Certifying the spin gap of a ring of 5 sites in the Hubbard model

The five sites have one orbital each, and the five bonds are 1–2–3–4–5 and 1–5. The Hamiltonian is H = −t Σ hᵢⱼ + U Σ nᵢ↑nᵢ↓, where hᵢⱼ = Σσ (c†ᵢσ cⱼσ + h.c.) hops along a bond. Here t = 1 and U = 1, so energies are in units of t.

For three electrons in this finite lattice model, E(S) is the lowest energy with total spin S. Which spin lies lowest, and by how much?

Bounds are rounded outwards (lower ones down, upper ones up). Gaps and percentages come from the rounded numbers.

The one-electron levels are −2, −0.618 (twice) and 1.618 (twice), so three free electrons leave an open shell, with one in the two orbitals at −0.618.

S | multiplets | free electrons | E(S) ≤ (numerical eigenvector)
1/2 | 40 | −4.62 | −4.269
3/2 | 10 | −3.24 | −3.236

The trial states suggest Δ = E(3/2) − E(1/2) ≈ 1.033, but a positive lower bound on Δ needs a lower bound on E(3/2) above −4.269. We minimize ⟨H⟩ over moments for which ⟨A†B⟩ is a positive semidefinite matrix, and verify the dual solution in interval arithmetic. The sector enters as ⟨A†Z⟩ = 0 for Z = Σnᵢ − 3 and the total Sᶻ − S and S⁺, which annihilate a multiplet's top state. Operators that lead to an impossible sector are set to annihilate the state. Moments are averaged over the 10 permutations of the sites that preserve H. Rung 0 draws A and B from 1, cᵢσ, nᵢ, nᵢ↑nᵢ↓, cᵢ↑cᵢ↓ and the spins Sᵢ, and each later rung adds a family, all together with adjoints, spin-rotated images and i ↔ j.

rung | added | moments | seconds | E(1/2) ≥ | E(3/2) ≥ | Δ ≥ | Δ ≤
0 | – | 23 and 23 | 0.04 | −4.619 | −3.237 | 1.032 | 1.383
1 | nᵢ↓cᵢ↑ on the 5 sites | 31 and 31 | 0.05 | −4.358 | −3.237 | 1.032 | 1.122
2 | Sᶻᵢcⱼ↑ + S⁻ᵢcⱼ↓ on the 5 bonds | 56 and 56 | 0.1 | −4.333 | −3.237 | 1.032 | 1.097
3 | Sᶻᵢcₖ↑ + S⁻ᵢcₖ↓ on the 5 pairs i, k two bonds apart | 91 and 91 | 0.2 | −4.290 | −3.237 | 1.032 | 1.054
4 | nᵢcⱼ↑ on the 5 bonds | 128 and 128 | 0.3 | −4.284 | −3.237 | 1.032 | 1.048
5 | c†ᵢσ cⱼσ′ and cᵢσ cⱼσ′ on the 5 bonds | 151 and 151 | 0.3 | −4.282 | −3.237 | 1.032 | 1.046
6 | c†ⱼ↓cᵢ↑cᵢ↓ on the 5 bonds | 193 and 193 | 0.4 | −4.279 | −3.237 | 1.032 | 1.043

Rung 0 is the first to prove Δ > 0, and the last bracket is 1.1% as wide as the expected gap. So the ground state is a doublet, and these bounds put every other spin at least 1.032 higher. Here the sectors are small enough for verified Cholesky factorizations of H − E. With the numerical eigenvectors they give −4.2700 ≤ E(1/2) ≤ −4.2699 and −3.2361 ≤ E(3/2) ≤ −3.2360, so 1.0338 ≤ Δ ≤ 1.0340. The differences of each rung's two lower bounds, 1.121, 1.096, 1.053, 1.047, 1.045 and 1.042 from rung 1 on, are only estimates. At rung 6, a rotation-invariant mixture with only ⟨S²⟩ ≥ 15/4 has 91 moments and gives E(3/2) ≥ −3.237, with no loss at these digits. Keeping Sᶻ = 3/2 but dropping the condition on S⁺ gives −3.237, with no loss at these digits.

Some uncertified moments at rung 6, beside the symmetry-averaged trial states', are:

moment | S = 1/2, optimum | S = 1/2, trial | S = 3/2, optimum | S = 3/2, trial
⟨Sᶻ₁⟩ | 0.100 | 0.100 | 0.300 | 0.300
⟨h₁₂⟩ | 0.912 | 0.914 | 0.647 | 0.647
electrons per orbital at −2.000 | 1.973 | 1.981 | 1.000 | 1.000
electrons per orbital at −0.618 | 0.509 | 0.505 | 1.000 | 1.000
electrons per orbital at 1.618 | 0.004 | 0.005 | 0.000 | 0.000

For other values of U the first rungs give these lower bounds on Δ.

U | E(1/2) ≤ | E(3/2) ≤ | difference | rung 1 | rung 2 | rung 3 | rung 4 | rung 5 | rung 6
−8 | −10.514 | −3.236 | 7.278 | 7.277 | 7.277 | 7.277 | 7.277 | 7.277 | 7.277
−2 | −5.641 | −3.236 | 2.405 | 2.404 | 2.404 | 2.404 | 2.404 | 2.404 | 2.404
2 | −4.012 | −3.236 | 0.776 | 0.775 | 0.775 | 0.775 | 0.775 | 0.775 | 0.775
4 | −3.684 | −3.236 | 0.448 | 0.447 | 0.447 | 0.447 | 0.447 | 0.447 | 0.447
8 | −3.383 | −3.236 | 0.147 | 0.146 | 0.146 | 0.146 | 0.146 | 0.146 | 0.146
16 | −3.183 | −3.236 | −0.053 | −0.054 | −0.054 | −0.054 | −0.054 | −0.054 | −0.054